Testing the textbook uncertainty estimate for a three-term power-law potential in three dimensions

(a) A particle in three dimensions has H = −∇² + V with V = r² + 9r + 2/r² (ħ²/2m = 1). E₀ is its lowest energy. The kinetic energy here is at least (9/4)/⟨r²⟩. Let C be the minimum over s > 0 of F = 9/(4s²) + V(s). Prove or refute the claim E₀ ≥ C.
(b) As in (a), with V = 2r² + 9r + 2/r².
(c) As in (a), with V = 4r² + 9r + 2/r².

Bounds, including those on C, are rounded outwards (lower ones down, upper ones up). Gaps and percentages come from the rounded numbers as printed.

(a) The ground state has no node, so work among radial states. Here ∇²ψ = ψ″ + 2ψ′/r, with weight r².

Jensen's inequality would settle it if V were convex in r², but 9r is concave in it. Here F = s² + 9s + 17/(4s²), and
  s²(F − 353/25) = s⁴ + 9s³ − 353s²/25 + 17/4 = (s − 9/10)²(s² + 54s/5 + 51/100) + 4(s − 783/800)² + 163/32000 ≥ 0
while F(7/8) = 49/64 + 63/8 + 272/49 = 44505/3136 < 14.192. So C is at most that, and at least 353/25 = 14.12.

For real W(r), integrating ‖ψ′ + Wψ‖² by parts gives H = A†A + U, with A = d/dr + W and U = V + div W − W², where div W = W′ + 2W/r (it is enough to treat ψ that vanish near r = 0). As A†A ≥ 0, E₀ ≥ inf U, and a number lies under U if the difference can be written with no negative term. With W = kr + b + a/r, U = (1 − k²)r² + (9 − 2bk)r − 2ak − b² + 3k + (2b − 2ab)/r + (−a² + a + 2)/r², and inf U is largest near a = −1.00, b = 1.31 and k = 1.00. For W = r + 1 − 1/r,
  div W = 3 + 2/r − 1/r² and W² = r² + 2r − 1 − 2/r + 1/r²
  U = 7r + 4 + 4/r
  r(U − 29/2) = 7r² − 21r/2 + 4 = 7(r − 3/4)² + 1/16 ≥ 0
so E₀ ≥ 29/2 = 14.5. That exceeds C, so the claim is true here.

Upper bound. The mean energy of any trial state is at least E₀. The state ψ = r e^(−a²r²/2) has ⟨rⁿ⁺²⟩/⟨rⁿ⟩ = (n + 5)/(2a²) and ⟨r⟩ = 8/(3√π·a), and kinetic energy 7a²/6. So ⟨H⟩ = 7a²/6 + 5/(2a²) + 24/(√π·a) + 4a²/3, which has a minimum near a = 1.50, and a = 3/2 gives E₀ ≤ 21/8 + 10/9 + 16/√π + 3 = 485/72 + 16/√π < 15.764.

So 14.500 ≤ E₀ ≤ 15.764, a gap of 26% of the zero-point energy (4.89). Numerically (uncertified) E₀ ≈ 15.7427. On the same scale the lower bound misses it by 25%, and the upper by 0.44%. C ≈ 14.1476 lies below the numerical E₀ by 33% of that scale.

(b) Jensen's inequality would settle it if V were convex in r², but 9r is concave in it. Here F = 2s² + 9s + 17/(4s²), and
  s²(F − 299/20) = 2s⁴ + 9s³ − 299s²/20 + 17/4 = (s − 7/8)²(2s² + 25s/2 + 2809/608) + (147/190)(s − 215/224)² ≥ 0
while F(5/6) = 25/18 + 15/2 + 153/25 = 3377/225 < 15.009. So C is at most that, and at least 299/20 = 14.95.

With W = kr + b + a/r, U = (2 − k²)r² + (9 − 2bk)r − 2ak − b² + 3k + (2b − 2ab)/r + (−a² + a + 2)/r², and inf U is largest near a = −1.00, b = 1.10 and k = 1.41. For W = 4r/3 + 4/3 − 1/r,
  div W = 4 + 8/(3r) − 1/r² and W² = 16r²/9 + 32r/9 − 8/9 − 8/(3r) + 1/r²
  U = 2r²/9 + 49r/9 + 44/9 + 16/(3r)
  r(U − 95/6) = 2r³/9 + 49r²/9 − 197r/18 + 16/3 = (r − 1)²(2r/9 + 101/24) + (121/72)(r − 9/11)² ≥ 0
so E₀ ≥ 95/6 > 15.833. That exceeds C, so the claim is true here.

Upper bound. The state ψ = r e^(−a²r²/2) has ⟨rⁿ⁺²⟩/⟨rⁿ⟩ = (n + 5)/(2a²) and ⟨r⟩ = 8/(3√π·a), and kinetic energy 7a²/6. So ⟨H⟩ = 7a²/6 + 5/a² + 24/(√π·a) + 4a²/3, which has a minimum near a = 1.58, and a = 8/5 gives E₀ ≤ 224/75 + 125/64 + 15/√π + 256/75 = 2673/320 + 15/√π < 16.816.

So 15.833 ≤ E₀ ≤ 16.816, a gap of 18% of the zero-point energy (5.44). Numerically (uncertified) E₀ ≈ 16.7976. On the same scale the lower bound misses it by 18%, and the upper by 0.34%. C ≈ 14.9569 lies below the numerical E₀ by 34% of that scale.

(c) Jensen's inequality would settle it if V were convex in r², but 9r is concave in it. Here F = 4s² + 9s + 17/(4s²), and
  s²(F − 409/25) = 4s⁴ + 9s³ − 409s²/25 + 17/4 = s(s − 4/5)²(4s + 77/5) + (143/25)(s − 56/65)² + 141/32500 ≥ 0
while F(4/5) = 64/25 + 36/5 + 425/64 = 26241/1600 < 16.401. So C is at most that, and at least 409/25 = 16.36.

With W = kr + b + a/r, U = (4 − k²)r² + (9 − 2bk)r − 2ak − b² + 3k + (2b − 2ab)/r + (−a² + a + 2)/r², and inf U is largest near a = −1.00, b = 0.883 and k = 2.00. For W = 2r + 1 − 1/r,
  div W = 6 + 2/r − 1/r² and W² = 4r² + 4r − 3 − 2/r + 1/r²
  U = 5r + 9 + 4/r
  r(U − 161/9) = 5r² − 80r/9 + 4 = 5(r − 8/9)² + 4/81 ≥ 0
so E₀ ≥ 161/9 > 17.888. That exceeds C, so the claim is true here.

Upper bound. The state ψ = r e^(−a²r²/2) has ⟨rⁿ⁺²⟩/⟨rⁿ⟩ = (n + 5)/(2a²) and ⟨r⟩ = 8/(3√π·a), and kinetic energy 7a²/6. So ⟨H⟩ = 7a²/6 + 10/a² + 24/(√π·a) + 4a²/3, which has a minimum near a = 1.71, and a = 17/10 gives E₀ ≤ 2023/600 + 1000/289 + 240/(17√π) + 289/75 < 18.651.

So 17.888 ≤ E₀ ≤ 18.651, a gap of 12% of the zero-point energy (6.36). Numerically (uncertified) E₀ ≈ 18.6368. On the same scale the lower bound misses it by 12%, and the upper by 0.22%. C ≈ 16.3901 lies below the numerical E₀ by 35% of that scale.